Weighted clusters for the spin-1/2 XXZ model in a field on the pendant-spin octahedral lattice, J = (1, 1), Δ = 3, h = 2.5

Spins 1/2 sit on the infinite octahedral lattice with one extra site hanging from every site. Its 3D cell has six sites (A1 to A3, B1 to B3), and A2(−1,0,0) is A2 shifted by (−1,0,0) cells. Each cell's 15 bonds form two symmetry classes:
class 1, J₁ = 1: A1–A2, A1–A2(−1,0,0), A1–A2(0,0,1), A1–A2(−1,0,1), A1–A3, A1–A3(−1,0,0), A1–A3(0,1,0), A1–A3(−1,1,0), A2–A3, A2–A3(0,1,0), A2–A3(0,0,−1), A2–A3(0,1,−1) (making a connected net)
class 2, J₂ = 1: A1–B1, A2–B2, A3–B3 (to the pendant sites, making dimers)
H = Σ J (SˣᵢSˣⱼ + SʸᵢSʸⱼ + Δ SᶻᵢSᶻⱼ) − h Σ Sᶻᵢ counts each bond once, with Δ = 3, h = 2.5 and ħ = 1. Bound the ground-state energy per site, e.

Bounds are rounded outwards (lower ones down, upper ones up), and the levels in the term-by-term sum down. Gaps and percentages come from the printed numbers.

Let t₁, t₂ be the means of ⟨SˣSˣ + SʸSʸ⟩ over each class, z₁, z₂ those of ⟨SᶻSᶻ⟩ over each class and m(A), m(B) those of ⟨Sᶻ⟩ over each letter's sites. Then e = 2t₁ + 0.5 t₂ + 6z₁ + 1.5 z₂ − 1.25 m(A) − 1.25 m(B). Let each bond take the field (5/18)|J| from an A site and 2.5 |J| from a B site. One bond splits by its total Sᶻ, with levels −1.25, −0.25, 17/36, 37/36 in class 1; −0.75 ± √(0.5² + (10/9)²), −23/36, 77/36 in class 2. Term by term, e ≥ −2 × 1.25 − (1/2) × 1.9685 > −3.4843.

Any state bounds e from above. These repeat a unit along the given cell vectors, perhaps with commuting or disjoint gates on top, so that interval arithmetic can evaluate them on the infinite lattice.
optimized unit | repeated by | e ≤
six unentangled spins | (1,0,0) (0,1,0) (0,0,1) | −1.2230
six spins with 15 commuting gates exp(−iθSᶻSᶻ), one a bond, in local axes | (1,0,0) (0,1,0) (0,0,1) | −1.2671
one 12-site cluster | (1,1,0) (1,0,1) (0,1,1) | −1.2495
one 12-site cluster joined by two 4-site gates | (1,1,0) (1,0,1) (0,1,1) | −1.2620

For Anderson's cluster bound, spread one cell's total couplings, 12 for t₁, 3 for t₂, 36 for z₁, 9 for z₂, −7.5 for m(A) and −7.5 for m(B), over the matching terms in a cluster, to make an operator W. Averaged over its symmetry copies, ⟨W⟩ = 6e in the ground state, so e ≥ λ/6 for its lowest eigenvalue λ. The weights can be tuned, and other terms added with weights that cancel over equivalent places, since neither changes that average. These are six of 46 clusters tried with tuned weights, each the best trade-off of bound and simplicity in its size range, except V, picked as a weaker contrast:
I, a class-2 bond with three of its eight neighbours: A1, B1, A2(−1,0,0), A3(−1,0,0), A3(−1,1,0)
II, a class-2 bond with five of its eight neighbours: A1, B1, A2(−1,0,0), A3(−1,0,0), A3(−1,1,0), A2(−1,0,1), A2
III, a class-2 bond with seven of its eight neighbours: A1, B1, A2(−1,0,0), A3(−1,0,0), A3(−1,1,0), A2(−1,0,1), A2, A3, A3(0,1,0)
IV, A1 with its nine neighbours: A1, B1, A2, A3, A2(−1,0,0), A2(0,0,1), A3(−1,0,0), A3(0,1,0), A2(−1,0,1), A3(−1,1,0)
V, a class-1 square with six of its 22 neighbours and two further sites: A1, A2, A1(1,0,0), A2(0,0,1), A3, A3(0,1,0), B3, B3(0,1,0), B1, B2, B1(1,0,0), B2(0,0,1)
VI, A1 with its nine neighbours and four further sites: A1, B1, A2, A3, A2(−1,0,0), A2(0,0,1), A3(−1,0,0), A3(0,1,0), A2(−1,0,1), A3(−1,1,0), A1(1,0,0), A1(−1,0,0), B1(1,0,0), B1(−1,0,0)

The table has certified lower bounds on e, with the number of free weights in brackets. The gap is from a row's best bound to the best trial state's energy, relative to that energy's magnitude, 1.2671.
cluster | sites | bonds by class | equal weights | tuned weights | added pair terms | added three-site terms | gap | seconds
I | 5 | 5+1 | −2.0957 | −1.5150 (6) | −1.5138 (8) | −1.4857 (18) | 17% | 0.2
II | 7 | 9+1 | −2.0194 | −1.4679 (14) | −1.4676 (22) | −1.4623 (69) | 15% | 0.6
III | 9 | 13+1 | −1.9917 | −1.3857 (19) | −1.3850 (39) | −1.3764 (189) | 8.6% | 4
IV | 10 | 16+1 | −1.8802 | −1.3691 (3) | none free | −1.3643 (7) | 7.7% | 1
V | 12 | 12+6 | −1.4723 | none free | none free | none free | 16% | 0.5
VI | 14 | 24+3 | −1.8424 | −1.3665 (9) | −1.3580 (15) | not run | 7.2% | 13
On VI, tuned weights close 83% of the gap from −1.8424 and added pair terms 1.5%. The 10 sites of IV beat the 12 of V by 0.108.

Number the sites of IV from 1 to 10. Each row's terms share its weight evenly.
for | terms | equal weight | mean in a ground state of that W | tuned weight
t₁ | 1–3, 1–4, 1–5, 1–6, 1–7, 1–8, 1–9, 1–10 | 6 | −0.027 | 8.7
t₁ | 3–4, 3–8, 4–6, 5–7, 5–10, 6–8, 7–9, 9–10 | 6 | −0.248 | 3.3
t₂ | 1–2 | 3 | −0.127 | 3
z₁ | 1–3, 1–4, 1–5, 1–6, 1–7, 1–8, 1–9, 1–10 | 18 | −0.118 | 25.52
z₁ | 3–4, 3–8, 4–6, 5–7, 5–10, 6–8, 7–9, 9–10 | 18 | −0.002 | 10.48
z₂ | 1–2 | 9 | −0.244 | 9
m(A) | 1 | −5/6 | −0.471 | −5.69
m(A) | 3, 4, 5, 6, 7, 8, 9, 10 | −20/3 | 0.248 | −1.81
m(B) | 2 | −7.5 | 0.483 | −7.5
Equal weights let m(A) be −0.471 on site 1 but 0.248 on the equivalent site 3. Tuning gives these two terms the weights −5.7 and −0.23, and both means become 0.042 in a mixture of the tuned W's lowest states. For total Sᶻ = 0, 1, 2, 3, 4, W's lowest levels are −8.2139, −8.2014, −8.2150, −8.1811, −8.2143, and no other sector goes below the least of them. With these rounded weights, interval Cholesky factorization proves W ≥ −8.2151, so e ≥ −1.3692. The table's −1.3691 comes from a separate certificate, with the weights tuned to seven decimals.

The best lower bound is the table's entry for VI with added pair terms, whose certificate isn't printed. So −1.3580 ≤ e ≤ −1.2671, which is 0.0441 to 0.1350 below the unentangled state's −1.2230.
uncertified mean | optimum of cluster VI | best trial state | difference × coefficient in e
t₁ | −0.1065 | −0.0583 | 0.0964
t₂ | −0.0812 | −0.0438 | 0.0187
z₁ | −0.0772 | −0.0772 | 0.0000
z₂ | 0.0166 | 0.0409 | 0.0365
m(A) | 0.0509 | 0.0929 | −0.0525
m(B) | 0.4819 | 0.4881 | −0.0078
The last column adds up to 0.0913, which differs from cluster VI's gap of 0.0909 owing to rounding.

Retuning cluster IV, without added terms, at other values of h gives these bounds, beside some of its uncertified means:
h | e ≥ | m(A) | m(B)
1 | −1.1059 | −0.02 | 0.09
1.5 | −1.1397 | −0.01 | 0.35
2 | −1.2452 | 0.03 | 0.44
3 | −1.5012 | 0.06 | 0.48
3.5 | −1.6443 | 0.10 | 0.49
4.5 | −1.9555 | 0.15 | 0.50
Used as a trial state at another h, the original ground state has energy e + (−0.5 m(A) − 0.5 m(B))(h − 2.5), which can't be below that row's bound. Since e ≤ −1.2671, h = 4.5 gives 0.5 m(A) + 0.5 m(B) ≤ (−1.9555 + 1.2671)/(−2) ≤ 0.345 and h = 1.5 gives 0.5 m(A) + 0.5 m(B) ≥ (−1.1397 + 1.2671)/1 ≥ 0.127.